Closing an energy window from both sides: one C–N π bond and two lone pairs of the singlet N[C]F

The singlet CH₂FN (SMILES N[C]F). It lies in the xy plane. Bond lengths in Å: N–C 1.30. We keep 6 electrons in 6 localized RHF/cc-pVDZ orbitals, and freeze the other 18. Filled in the mean field: 1 = pz(F), 2 = p(F), 3 = πz(N–C). Empty: 4 = πz*(N–C), 5 = outer p(F), 6 = outer pz(F). Outer orbitals lie beyond the valence shells.

H = Σ h_pq E_pq + ½ Σ (pq|rs)(E_pq E_rs − δ_qr E_ps), where E_pq = a_p†a_q + b_p†b_q, and a and b annihilate up and down electrons. Our bounds are for this finite model, defined by these rounded integrals, with h_pq = h_qp, (pq|rs) = (qp|rs) = (rs|pq) and all others zero. Repulsion integrals under 8 were replaced by their mean field. All energies are in millihartree.
h11 = −3558, h22 = −3592, h33 = −2114, h44 = −1943, h55 = −1612, h66 = −1607, h13 = −16, h14 = −276, h16 = 629, h25 = 632, h34 = 73, h36 = −74, h46 = 243
(11|11) = 851, (11|22) = 788, (11|33) = 258, (11|44) = 368, (11|55) = 652, (11|66) = 712, (22|22) = 897, (22|33) = 255, (22|44) = 352, (22|55) = 726, (22|66) = 668, (33|33) = 579, (33|44) = 434, (33|55) = 254, (33|66) = 252, (44|44) = 555, (44|55) = 332, (44|66) = 344, (55|55) = 636, (55|66) = 580, (66|66) = 638
(12|12) = 42, (14|14) = 40, (15|15) = 18, (16|16) = 164, (25|25) = 173, (26|26) = 19, (34|34) = 94, (46|46) = 27, (56|56) = 29
(11|13) = −12, (11|14) = 118, (11|16) = −217, (11|25) = −202, (11|34) = −46, (11|36) = 22, (11|46) = −93, (22|13) = −11, (22|14) = 108, (22|16) = −204, (22|25) = −239, (22|34) = −40, (22|36) = 20, (22|46) = −85, (33|14) = −31, (33|16) = −9, (33|34) = 92, (33|46) = 26, (44|13) = 13, (44|14) = −37, (44|16) = −31, (44|25) = −28, (44|34) = −55, (44|46) = 26, (55|14) = 79, (55|16) = −149, (55|25) = −166, (55|34) = −33, (55|36) = 16, (55|46) = −64, (66|13) = −8, (66|14) = 89, (66|16) = −160, (66|25) = −157, (66|34) = −40, (66|36) = 17, (66|46) = −73
(12|15) = −12, (12|24) = 10, (12|26) = −13, (12|56) = 29, (13|14) = −8, (13|16) = 10, (13|25) = 8, (13|34) = −13, (14|16) = −57, (14|25) = −50, (14|46) = −27, (15|26) = 18, (16|25) = 132, (16|36) = −8, (16|46) = 47, (25|36) = −8, (25|46) = 42, (34|36) = 11

We want a narrow window on the energy E of the lowest singlet. Is the lower bound or the trial state more at fault? The variational 2-RDM (two-electron reduced density matrix) lower bound, or bootstrap, is a semidefinite program. Its unknowns are the one- and two-body moments (expectation values), and it minimizes ⟨H⟩ under conditions that the true state meets. The moments that it finds, the minimizer, need not be those of any state. They can be taken real, and averaged over spin rotations and the changes of orbitals' signs that leave H unchanged. We start with the sum rules ⟨N⟩ = 6, ⟨E_pq N⟩ = 6⟨E_pq⟩ and ⟨S²⟩ = 0, and with ⟨O†O⟩ ≥ 0 for every O that removes two electrons (the P condition), adds two (Q) or moves one (G). At each step we try further conditions, going on to larger ones, up to a limit, if none gains much. We shortlist them by their results, and from that list keep the cheapest that gains at least three quarters as much as the best. We then try some larger trial states, and take the smallest that would gain more than that condition did. As if full CI were out of reach, we allow at most 148 coefficients.

For orbital 1, say, α1 = a1†a1, β1 = b1†b1, α1′ = 1 − α1, n1 = E11, m1 = 2 − n1, S1 is its spin, and z1, s1 and d1 project on zero, single and double occupation. A configuration lists the number of electrons in each orbital. The upper bound comes from a cheap configuration-interaction (CI) trial state, here CI in the configurations 222000, 112011, 202020, 022002, 220200 and 112110, at −11124.343. Its main configurations, with their weights rounded down, are 222000 98.3%, 220200 0.70%, 112011 0.40%, 202020 0.22%, 022002 0.20%, 112110 0.14%. We start from the minimizer's likeliest configuration, and add others, now and later, in order of their gains in perturbation theory. Numbers are computed in floating point unless they are called proved. Proved bounds are rounded outwards. Unproved energies and gains can be off by 1 in their last digit, as we round them so that they add up. Working uses the printed numbers, an expectation value given without working uses the unrounded moments, and a 0 may be a small number rounded.

Step 1. P, Q and G give −11130.685, which leaves a gap of 6.342. We show a few of the moments, rounded, in units of 10⁻⁵. We mostly pick ones that differ a lot from the trial state's, or that a test below depends on.
moment | meaning | trial state | minimizer
d5 | outer p(F) doubly occupied | 225 | 289
n4 | electrons in πz*(N–C) | 1554 | 2478
m1n5 | holes in pz(F) times electrons in outer p(F) | 543 | 671
m2n5 | holes in p(F) times electrons in outer p(F) | 1441 | 1593
m3n5 | holes in πz(N–C) times electrons in outer p(F) | 0 | 999
S2·S5 | spin correlation of p(F) and outer p(F) | −394 | −378
E41E61 | electrons from pz(F) to πz*(N–C) and from pz(F) to outer pz(F) | 0 | 4848
Against the trial state, the minimizer changes the terms of H that move no electrons by +9.53. Among the others, it saves most on moving two electrons from pz(F) to πz*(N–C) and outer pz(F) (−5.53), then a pair from pz(F) to πz*(N–C) (−2.64), then a pair from πz(N–C) to πz*(N–C) (−2.20).
With K = n4 + n5 + n6 electrons excited, ⟨K(K − 1)⟩/⟨K⟩ would be 1 for double excitations alone. It is 1.00 in the trial state and 1.49 in the minimizer, whose excitations come in larger bunches.

Erdahl's T1 condition is ⟨O†O + OO†⟩ ≥ 0 for any sum O of products of three annihilators. The three-body terms cancel. T2 is like T1, but for products of a creator followed by two annihilators. The negative eigenvalues of the whole T1 matrix, over spin orbitals, add up to −3796 in those units, with most weight on products of the orbitals 345 (12%), 235 (11%), 146 (11%) and 126 (11%). Those of T2 add up to −14148, led by 5†46 (5%), 6†35 (4%), 4†35 (3%) and 3†16 (3%).

To find the numbered tests, we scan thousands of simple inequalities at the minimizer, and pick a few that it breaks, favouring short ones with a large estimated gain.

(1) The spin of p(F) can couple to outer p(F) only while that holds one electron, and S2·S5 is −¾ in a singlet and ¼ in a triplet. So S2·S5 ≥ −¾ s5.
⟨¾ s5 + S2·S5⟩ = ¾(470) + (−378) = −25.5, which is impossible. The trial state gives 12.8. Mixing in 25.5/38.3 ≈ 67% of the trial state would repair it, so alone it can close at most that much of the gap.

(2) An odd number of electrons in pz(F), p(F) and outer p(F) leaves a net spin. With Y = m1 + m2 − n5 − 1 and T = S1 + S2 + S5, Y + 2Tz is odd, so its square is at least 1, and averaging over rotations gives 3Y² + 4T² ≥ 3.
⟨Y²⟩ = ⟨1 − m1 − m2 + 3 n5 + 2 z1 + 2 z2 + 2 d5 + 2 m1m2 − 2 m1n5 − 2 m2n5⟩ = 100000 − 1434 − 1070 + 3(1049) + 2(466) + 2(263) + 2(289) + 2(567) − 2(671) − 2(1593) = 99285
⟨T²⟩ = ⟨¾ s1 + ¾ s2 + ¾ s5 + 2 S1·S2 + 2 S1·S5 + 2 S2·S5⟩ = ¾(503) + ¾(545) + ¾(470) + 2(−84) + 2(76) + 2(−378) = 366.5
⟨3Y² + 4T² − 3⟩ = 3(99285) + 4(366.5) − 300000 = −679, which is impossible. The trial state gives 0.

Braces limit O to some orbitals. Three sets in braces give the orbitals for each of O's three factors. Doublet or quartet limits O to that spin. We can ask that a few orbitals have a positive reduced density matrix, with only the electron numbers and spins that the other orbitals can complete. Its higher moments are new unknowns, shared with any other condition on those orbitals.
A condition's cost is its number of Lagrange multipliers: one for an equation or inequality, and r(r + 1)/2 for each spin block with r rows, which makes 2034 for P, Q and G. Its least eigenvalue is that of its matrix at the current minimizer, in the moments' units, with a row for each distinct product of operators. Its gain is the rise in the bound when we add it and solve again. A density matrix has a row for each allowed state. Higher moments are chosen to make the least eigenvalue as large as possible, even where kept conditions share them.
To search for good orbitals for a type of condition, we estimate the gains of many choices, solve with up to three of the most promising, and list the best. Other candidates may just take the orbitals of a numbered test. In all we solve with 9 conditions, and list 5.
condition | cost | least eigenvalue | gain
(1) alone | 1 | – | 0.015
density matrix of {2,5} | 15 | −4.2 | 0.015
(2) for every choice of orbitals | 20 | – | 0.088
T1 on {1,4,6} | 37 | −66 | 0.087
quartet T2 on {1,2,4,6}†{1,5,6}{2,5,6} | 300 | −65 | 0.312
We keep quartet T2 on {1,2,4,6}†{1,5,6}{2,5,6}, and the gap falls to 6.030.

We can also lower the upper bound. The trial state has 8 coefficients, one for each spin-adapted configuration, and we try some with more.
trial state | coefficients | fall in energy
the same CI with 022101 and 022200 added | 10 | 3.159
CISD (up to two electrons moved from 222000) | 55 | 4.461
multireference CISD (up to two electrons moved from 222000 or 220200) | 85 | 4.880
CISDT (up to three electrons moved from 222000) | 120 | 4.699
We move to the same CI with 022101 and 022200 added, at −11127.502, and the gap falls to 2.871.

Step 2.
moment | meaning | trial state | minimizer
m3 | holes in πz(N–C) | 1402 | 2018
n4 | electrons in πz*(N–C) | 1732 | 2442
m2n5 | holes in p(F) times electrons in outer p(F) | 1412 | 1539
n5n6 | electrons in outer p(F) times electrons in outer pz(F) | 391 | 506
E43² | a pair from πz(N–C) to πz*(N–C) | −16594 | −18906
⟨K(K − 1)⟩/⟨K⟩ is 1.35, against 1.00 in the trial state.

The negative eigenvalues of T1 add up to −1326, led by 345 (12%), 126 (10%), 346 (8%) and 146 (5%). Those of T2 add up to −6195, led by 4†34 (3%), 3†34 (3%), 3†16 (3%) and 5†16 (3%).

(3) This tests the amplitude for moving a pair from outer p(F) to outer pz(F) with the T2 operators u = a6†a2a5, v = b5†a2b6 and w = b6†b2a5, writing (u,v) for ⟨u†v + vu†⟩.
(u,u) = ⟨α2α5α6′ + α2′α5′α6⟩ = ⟨½ n5 − ¼ m2n5 + ¼ m2n6 − ¼ n5n6 + ⅓ S2·S5 − ⅓ S2·S6 − ⅓ S5·S6⟩ = ½(1042) − ¼(1539) + ¼(518) − ¼(506) + ⅓(−395) − ⅓(69) − ⅓(−64) ≈ 5.9
(v,v) = ⟨α2β5′β6 + α2′β5β6′⟩ = ⟨½ n6 + ¼ m2n5 − ¼ m2n6 − ¼ n5n6 + ⅓ S2·S5 − ⅓ S2·S6 − ⅓ S5·S6⟩ = ½(1009) + ¼(1539) − ¼(518) − ¼(506) + ⅓(−395) − ⅓(69) − ⅓(−64) ≈ 500
(w,w) = ⟨β2α5β6′ + β2′α5′β6⟩ = ⟨½ n5 − ¼ m2n5 + ¼ m2n6 − ¼ n5n6 − ⅓ S2·S5 − ⅓ S2·S6 + ⅓ S5·S6⟩ = ½(1042) − ¼(1539) + ¼(518) − ¼(506) − ⅓(−395) − ⅓(69) + ⅓(−64) ≈ 227
(u,v) = ⟨a6†b6†b5a5⟩ = ⟨½ E65²⟩ = ½(130) = 65
(u,w) = ⟨a2†b6†b2a6⟩ = ⟨−⅔ S2·S6⟩ = −⅔(69) = −46
(v,w) = 0
For O = 7u − v + w, (O,O) = 49(5.9) + 500 + 227 − 14(65) + 14(−46) − 2(0) ≈ −538, which is impossible. The trial state gives 625.

We solve with 18 conditions, and list 9. From a long list like this one we also drop some at random, but never the best of all.
condition | cost | least eigenvalue | gain
(2) for every choice of orbitals | 20 | – | 0.006
T2 on {5,6}†{2}{5,6} | 46 | −15 | 0.038
density matrix of {2,5,6} | 105 | −1.2 | 0.061
density matrices of {2,5,6} and {3,4,6} | 210 | −4.0 | 0.136
T1 on {1,3,4,6} | 220 | −57 | 0.147
quartet T2 on {1,3,4,6} | 300 | −52 | 0.155
T1 on {1,2,4,5,6} | 875 | −30 | 0.245
quartet T2 on {1,3,4,5,6} | 1275 | −53 | 0.184
T1 on {1,2,4}{1,3,6}{2,3,4,5,6} | 1602 | −51 | 0.305
We keep T1 on {1,2,4,5,6}, and the gap falls to 2.626.

trial state | coefficients | fall in energy
the same CI with 221100 and 110211 added | 13 | 0.805
the same CI with 221100, 110211, 220101 and 002022 added | 15 | 1.112
the same CI with 221100, 110211, 220101, 002022, 122100, 202002, 022020 and 200220 added | 19 | 1.493
CI with at most two singly occupied orbitals | 110 | −15.240
We move to the same CI with 221100 and 110211 added, at −11128.307, and the gap falls to 1.821.

Step 3. The unit is now 10⁻⁴.
moment | meaning | trial state | minimizer
n4 | electrons in πz*(N–C) | 214 | 239
m2m3 | holes in p(F) times holes in πz(N–C) | 1 | 25
m3n5 | holes in πz(N–C) times electrons in outer p(F) | 1 | 25
E43² | a pair from πz(N–C) to πz*(N–C) | −1821 | −1892
E61E52 | electrons from pz(F) to outer pz(F) and from p(F) to outer p(F) | −1230 | −1271
Against the trial state, the minimizer changes the terms of H that move no electrons by +4.15. Among the others, it saves most on moving two electrons from pz(F) and p(F) to outer p(F) and outer pz(F) (−1.08), then a pair from πz(N–C) to πz*(N–C) (−0.67), then two electrons from pz(F) and p(F) to πz*(N–C) and outer p(F) (−0.58).
⟨K(K − 1)⟩/⟨K⟩ is 1.16, against 0.98 in the trial state.

The negative eigenvalues of T1 add up to −42, led by 346 (13%), 134 (9%), 345 (9%) and 136 (7%). Those of T2 add up to −237, led by 4†34 (4%), 3†34 (4%), 1†34 (4%) and 3†16 (4%).

T2′ extends T2 by letting each of its two squares add its own single annihilators, on any of the same orbitals, to O. Three-positivity is ⟨O†O⟩ ≥ 0 for every O with terms of degree one and three, with the three-body moments as new unknowns.
We solve with 18 conditions, and list 9.
condition | cost | least eigenvalue | gain
T1 on {1,3,4,6} | 220 | −3.6 | 0.083
density matrices of {1,3,4}, {3,4,5} and {3,4,6} | 315 | −0.25 | 0.079
T2 on {1,3,4}†{3,6}{1,3,4} | 681 | −3.5 | 0.065
three-positivity on {3,4,6} | 1094 | −2.3 | 0.052
T1 on {1,2,4}{1,3,6}{2,3,4,5,6} | 1602 | −2.9 | 0.102
all of T1 | 2695 | −3.6 | 0.146
T2′ on {1,3,4,6} | 2928 | −5.9 | 0.108
T2 on {1,2,3,4,5,6}†{1,3,4,6}{1,3,4,6} | 5322 | −5.0 | 0.105
T2′ on {1,2,3,4,6}†{1,2,3,4}{3,4,5,6} | 13773 | −9.2 | 0.168
We keep all of T1, and the gap falls to 1.675.

trial state | coefficients | fall in energy
the same CI with 220101 and 002022 added | 15 | 0.307
CI with a fixed number of electrons in each group of orbitals (2 in {1,6}, 2 in {2,5}, 2 in {3,4}) | 37 | −6.043
multireference CISD (up to two electrons moved from 222000 or 220200) | 85 | 0.916
CISDT (up to three electrons moved from 222000) | 120 | 0.735
We move to the same CI with 220101 and 002022 added, at −11128.614, and the gap falls to 1.368.

Step 4.
moment | meaning | trial state | minimizer
m3 | holes in πz(N–C) | 184 | 199
n4 | electrons in πz*(N–C) | 216 | 238
m1n4 | holes in pz(F) times electrons in πz*(N–C) | 54 | 72
E43² | a pair from πz(N–C) to πz*(N–C) | −1827 | −1887
E61E52 | electrons from pz(F) to outer pz(F) and from p(F) to outer p(F) | −1242 | −1268

The whole T1 matrix has hardly any negative part. The negative eigenvalues of T2 add up to −33, led by 5†25 (6%), 4†34 (5%), 4†14 (3%) and 4†16 (3%).

We solve with 9 conditions, and list 6.
condition | cost | least eigenvalue | gain
density matrix of {1,3,4,6} | 860 | −0.03 | 0.030
density matrices of {1,2,4,5} and {1,3,4,6} | 1720 | −0.03 | 0.053
T2 on {1,2,5,6}†{1,4,5,6}{1,2,4,5,6} | 5476 | −0.39 | 0.012
three-positivity on {1,3,4,6} | 5732 | −1.1 | 0.027
T2′ on {1,2,3,4,6}†{1,2,3,4}{3,4,5,6} | 13773 | −1.5 | 0.040
all of T2′ | 30201 | −3.2 | 0.279
We keep all of T2′, and the gap falls to 1.089.

trial state | coefficients | fall in energy
the same CI with 202002 and 211011 added | 18 | 0.217
CISD (up to two electrons moved from 222000) | 55 | 0.190
multireference CISD (up to two electrons moved from 222000 or 220200) | 85 | 0.609
CISDT (up to three electrons moved from 222000) | 120 | 0.428
We move to multireference CISD (up to two electrons moved from 222000 or 220200), at −11129.223, and the gap falls to 0.480.

We stop here, as the conditions have grown too costly.

These four additions cost 34071. Leaving out each addition in turn would lose 0.000, 0.000, 0.000 and 0.279. So all of T1, for one, could now be dropped. For comparison, with the last trial state, P, Q and G would leave 0.760 with all of T1 at a cost of 2695.

For the conditions that we kept, the Lagrange multipliers write H as a constant plus terms with nonnegative expectation values (a sum-of-squares certificate, too long to print). Rounding them and the trial state, checking in exact arithmetic and rounding the result outwards proves −11129.703 ≤ E ≤ −11129.223.
Evaluating the certificate in the trial state shows where the remaining gap is, rounded so as to add up: 0.117 in G, 0.006 in all of T1 and 0.357 in all of T2′. The other conditions have under 0.001 each. Full CI, which is affordable here, gives −11129.655, so 0.432 of the gap is the trial state's own error.